Delsarte–Yudin and Cohn–Woo three-point bounds for 28 particles on the sphere S⁶ with the logarithmic repulsion −ln r

N = 28 classical particles lie on the unit sphere in ℝ⁷, and r is the chord between two. The energy E sums −ln r over all 378 pairs, and E₀ is its minimum.

Bounds are rounded outwards (lower ones down, upper ones up). The percentages that pairs and triples leave or close come from the printed bounds.

With t = x·y = 1 − r²/2, a pair has f(t) = −½ ln(2 − 2t). The zonal polynomials of S⁶ are P₁ = t, P₂ = (7t² − 1)/6, P₃ = (3t³ − t)/2, P₄ = (33t⁴ − 18t² + 1)/16, … By the addition theorem, each structure factor S_k = 1 + (1/14) Σ_pairs P_k(t) is a sum of squares. For h = Σ c_k P_k,
E = 392 c₀ − 14 h(1) + Σ_pairs (f − h) + 14 Σ_(k≥1) c_k S_k,
so E₀ ≥ 392 c₀ − 14 h(1) if h ≤ f and c₁, c₂, … ≥ 0.

Where should h touch f? The uniform moments are ⟨t^j⟩ = 0, 1/7, 0, 1/21, … If S₁ to S_m vanished, a particle's 27 partners would have Σ t^j = 28⟨t^j⟩ − 1 = −1, 3, −1, 1/3, … up to j = m. Rule m, the Gauss or Radau quadrature for these sums, puts w partners at each root t of a polynomial. As f's derivatives are nonnegative, its Hermite interpolant there is an h ≤ f. Each has c_k ≥ 0, and proves E₀ ≥ 14 Σ w f. The last column is the rule's own 1 + Σ w P_(m+1)(t), which no real configuration can make negative. All entries are calculated from the unrounded t and w.
m | polynomial | t (w) | f(t) | lower bound | S_(m+1)
1 | 27t + 1 | −1/27 (27) | −0.3648 | −137.88 | −3.5
2 | (t + 1)(13t − 1) | −1 (2.86), 1/13 (24.14) | −0.6931, −0.3066 | −131.35 | −2.8
3 | 10t² + 3t − 1 | −1/2 (9.14), 1/5 (17.86) | −0.5493, −0.2350 | −129.062 | 0.55
At m = 4 the rule needs w = −1.0 at t = −1. Rule 3 has S₅ = 2.1, S₆ = 1.2, S₇ = 0.27, S₈ = 0.98, S₉ = 1.3, and nothing negative up to k = 16, so by duality those degrees add nothing.

For an explicit h of degree 3, round the nodes to −0.5, −0.5, 0.2, 0.2 (doubled where h is tangent). Calculated unrounded and shown to 5 decimals, f's divided differences are
order 0: −0.54931, −0.54931, −0.235, −0.235
order 1: 0.33333, 0.44901, 0.625
order 2: 0.16525, 0.25142
order 3: 0.1231
h = −0.54931 + 0.33333(t + 0.5) + 0.16525(t + 0.5)² + 0.1231(t + 0.5)²(t − 0.2)
= −0.34748 + 0.50474t + 0.26373t² + 0.1231t³
= −0.30981 + 0.54577 P₁ + 0.22605 P₂ + 0.08207 P₃.
Here f − h = (t + 0.5)²(t − 0.2)² f⁽⁴⁾(ξ)/24 ≥ 0, h(1) = 0.5441 and E₀ ≥ −129.07.

Could real particles follow rule 3? Call its shells A, B. The polynomials ℓ_a = Σ ℓ_ak P_k that are 1 on shell a and 0 on the others are 0.2857 − 1.4286 P₁, 0.7143 + 1.4286 P₁. Sums of their products would be uniform averages, so a pair in shell c, at t, would carry 28 Σ ℓ_ak ℓ_bk P_k(t)/n_k − ℓ_a(1)δ_bc − ℓ_b(1)δ_ac triangles with the other sides a and b, where n_k = 1, 7 counts harmonics. The table uses the unrounded t and ℓ.
ab on c | Gram determinant | count
AA on A | 0 | 0.49
AB on A | 0.56 | 7.653
BB on A | 0.63 | 10.204
AA on B | 0.56 | 3.918
AB on B | 0.63 | 5.224
BB on B | 0.896 | 11.633
The counts aren't all integers. About one particle, each of its B partners would see others at azimuthal cosines −0.563 (×5.224), 0.167 (×11.633), so (from the unrounded values) their structure factors on S⁵ would start 0, 0, 0.2, 0.95, 2.07, 0.86.

For three distinct particles x, y, z let u = x·y, v = x·z, p = y·z − uv and q = (1 − u²)(1 − v²). The zonal polynomials of the azimuths about x become Q₀ = 1, Q₁ = p, Q₂ = (6p² − q)/5, Q₃ = (8p³ − 3pq)/5, Q₄ = (80p⁴ − 48p²q + 3q²)/35, Q₅ = (24p⁵ − 20p³q + 3pq²)/7, … Averaged over triples, M_k[i, j] = 26⟨u^i v^j Q_k⟩ + ⟨u^(i+j) (1 − u²)^k⟩ is positive semidefinite, by the same addition theorem, and the Gram determinant requires q ≥ p². A semidefinite program adds this up to total degree D, and interval arithmetic verifies its bound.
D | moments | nearest shells t (w) with w > 0.06, uncertified | lower bound | seconds
6 | 22 | −0.5 (9.1), 0.2 (17.9) | no gain | 0.1
8 | 40 | −0.5 (9.1), 0.2 (17.9) | no gain | 0.2
10 | 66 | −0.5 (9.1), 0.2 (17.9) | no gain | 0.3
12 | 101 | −0.5 (9.1), 0.2 (17.9) | no gain | 0.7

The best of 1000 numerical descents has, numerically, 3 kinds of site (16 + 8 + 4), with t from −0.686 to 0.290. Its verified energy gives −129.062 ≤ E₀ ≤ −128.896. Random positions average −113.96, so the correlation energy (the amount that the upper bound saves) is 14.94. Pairs alone leave 1.1% of the correlation energy. Triples close 0% of that at D = 6, 0% at D = 8, 0% at D = 10 and 0% at D = 12, leaving 1.1%.